Band minimum with Rashba spin–orbit coupling, in a centred rectangular lattice with plane group cm

A spin-½ particle in the infinite plane has H = p² + 0.6 p₁σy − 0.6 p₂σx + V, where p₁ and p₂ are the components of −i∇ along ∇x and across it (on the side of ∇y), and

V = 2 C₁ − 0.8 C₂
C₁ = cos x sin y
C₂ = sin 2y

The coordinates are the phases bᵢ·r of the conventional cell's reciprocal basis, so ∇² = ∂x² + 2∂y², with energies in units of ħ²b₁²/2m. Reciprocal vectors G = (h, j) have integer entries with h + j even, and |G|² = h² + 2j². Bound its least energy E₁ over all Bloch vectors.

Bounds are rounded outwards (lower ones down, upper ones up), and squared distances are rounded up. Percentages come from the printed numbers.

Term by term V ≥ −(2×1 + 0.8×1) = −2.8, and subdividing the cell proves V ≥ v = −2.43. First bound E₀, the least energy of p² + V, whose eigenfunction is positive and so fully symmetric.

function | t = p² | mean square
f₁ = 1 | 0 | 1
f₂ = cos x cos y | 3 | 1/4
f₃ = cos x sin y | 3 | 1/4
f₄ = cos 2x | 4 | 1/2
f₅ = cos 2y | 8 | 1/2
f₆ = sin 2y | 8 | 1/2
f₇ = cos 2x cos 2y | 12 | 1/4
f₈ = cos x cos 3y | 19 | 1/4

C₁f₁ = f₃
C₂f₁ = f₆
Vf₁ = 2 f₃ − 0.8 f₆
C₁f₃ = (1/4) f₁ + (1/4) f₄ − (1/4) f₅ − (1/4) f₇
C₂f₃ = (1/2) f₂ − (1/2) f₈
Vf₃ = 0.5 f₁ − 0.4 f₂ + 0.5 f₄ − 0.5 f₅ − 0.5 f₇ + 0.4 f₈

Orthogonal to f₁ and f₃, p² + V ≥ t + v ≥ 3 − 2.43 = 0.57. So E = −0.403 is a lower bound if the Schur complement of p² + V − E on f₁ and f₃ is nonnegative. Each other function lowers that by at most the product of its couplings over t + v − E, which leaves [[a, b], [b, c]], with
a = 0.403 − 0.32/5.973 ≥ 0.3494
c = 0.85075 − 0.04/0.973 − 0.125/1.973 − 0.125/5.973 − 0.0625/9.973 − 0.04/16.973 ≥ 0.7167
b = 0.5
As a > 0 and ac ≥ b², E₀ ≥ −0.403. From above, f₁ + u f₃ has energy (u + 0.75 u²)/(1 + 0.25 u²), and u = −0.61 gives E₀ ≤ −0.302. More functions give −0.3652 ≤ E₀ ≤ −0.3651.

Without V the least energy is min [p² − 0.6 |p|] = −0.09, so E₁ ≥ −2.520. Multiplying the minimizing spinor plane wave by that eigenfunction gives E₁ ≤ E₀ − 0.09 ≤ −0.455. Completing squares, H = (p₁ + 0.3σy)² + (p₂ − 0.3σx)² − 0.18 + V. A gauge field, even a matrix one, can't bring the kinetic energy below that of the spinor's modulus, so this diamagnetic inequality gives E₁ ≥ E₀ − 0.18 ≥ −0.546. Or give a share s of p² to the spin terms and the rest to V, and add the two parts' least energies. These rows include the best of s = 0.1, 0.2, …, 0.9:

s | spin part ≥ | lattice part ≥ | E₁ ≥
0.2 | −0.450 | −0.451 | −0.901
0.4 | −0.225 | −0.582 | −0.807
0.6 | −0.150 | −0.802 | −0.952

V's symmetries, with the spin turned to match, and time reversal leave 1/4 of the zone, a quadrilateral with corners Γ = (0, 0), (1, 0), (1, 1/4) and (0, 3/4). Keep 86 spinor waves, and use H ≥ p² − 0.6 |p| − 2.43 on the rest, with |p| ≥ |G| − max |k|, in a Schur complement at energy 1.2, to get a lower matrix. Cut the domain into cells, and let μ be the lower matrix's least eigenvalue at k, which is at most the lowest band there. For any point c, μ − |k − c|² is concave in k, so its least value at the corners bounds the whole cell. With rounded entries, eight triangles give E₁ ≥ −0.529:

corners | μ there | c | squared distance to c | least difference
Γ, (1/4, 1/4), (0, 3/8) | −0.407, −0.460, −0.441 | (0.06, 0.21) | 0.092, 0.040, 0.059 | −0.500
Γ, (1/2, 0), (1/2, 1/8) | −0.407, −0.451, −0.440 | (0.29, 0.04) | 0.088, 0.048, 0.059 | −0.499
Γ, (1/2, 1/8), (1/2, 1/2) | −0.407, −0.440, −0.258 | (0.22, 0.19) | 0.121, 0.087, 0.271 | −0.529
(0, 3/8), (1/2, 1/2), (0, 3/4) | −0.441, −0.258, −0.220 | (0.08, 0.42) | 0.011, 0.190, 0.225 | −0.452
(1/4, 1/4), (1/2, 1/2), (0, 3/8) | −0.460, −0.258, −0.441 | (0.15, 0.3) | 0.015, 0.203, 0.034 | −0.475
(1/2, 0), (1, 0), (1/2, 1/8) | −0.451, −0.140, −0.440 | (0.5, 0.04) | 0.004, 0.254, 0.015 | −0.455
(1/2, 1/8), (1, 0), (1, 1/4) | −0.440, −0.140, −0.220 | (0.55, 0.14) | 0.003, 0.242, 0.227 | −0.447
(1/2, 1/8), (1, 1/4), (1/2, 1/2) | −0.440, −0.220, −0.258 | (0.53, 0.19) | 0.010, 0.229, 0.194 | −0.452

Ritz's value at about (0.307, 0), found by the bisection below, gives E₁ ≤ −0.480398. The slack is the distance to the best upper bound, as a share of E₀ − E₁ ≈ 0.115. Now bisect the worst cell repeatedly, each half keeping its parent's bound if that is better. Here the corner values and distances aren't rounded.

method | E₁ ≥ | slack | time
diamagnetic | −0.546 | 57% | –
sharing, s = 0.4 | −0.807 | 284% | –
two triangles | −0.700 | 191% | 9 ms
eight triangles | −0.528 | 41% | 50 ms
30 triangles | −0.48127 | 0.76% | 0.2 s
120 triangles | −0.480400 | 0.0017% | 1.2 s

So −0.480400 ≤ E₁ ≤ −0.480398. At Γ the band is at least −0.407, so the minimum isn't there. The spin terms gain between 1.27 and 1.29 times what they do without V. At other couplings:

spin–orbit terms times | E₀ − E₁ | without V | a near-best k
0.5 | [0.028, 0.029] | 0.023 | (0.15, 0)
1 | [0.115, 0.116] | 0.090 | (0.31, 0)
1.5 | [0.263, 0.264] | 0.203 | (0.47, 0)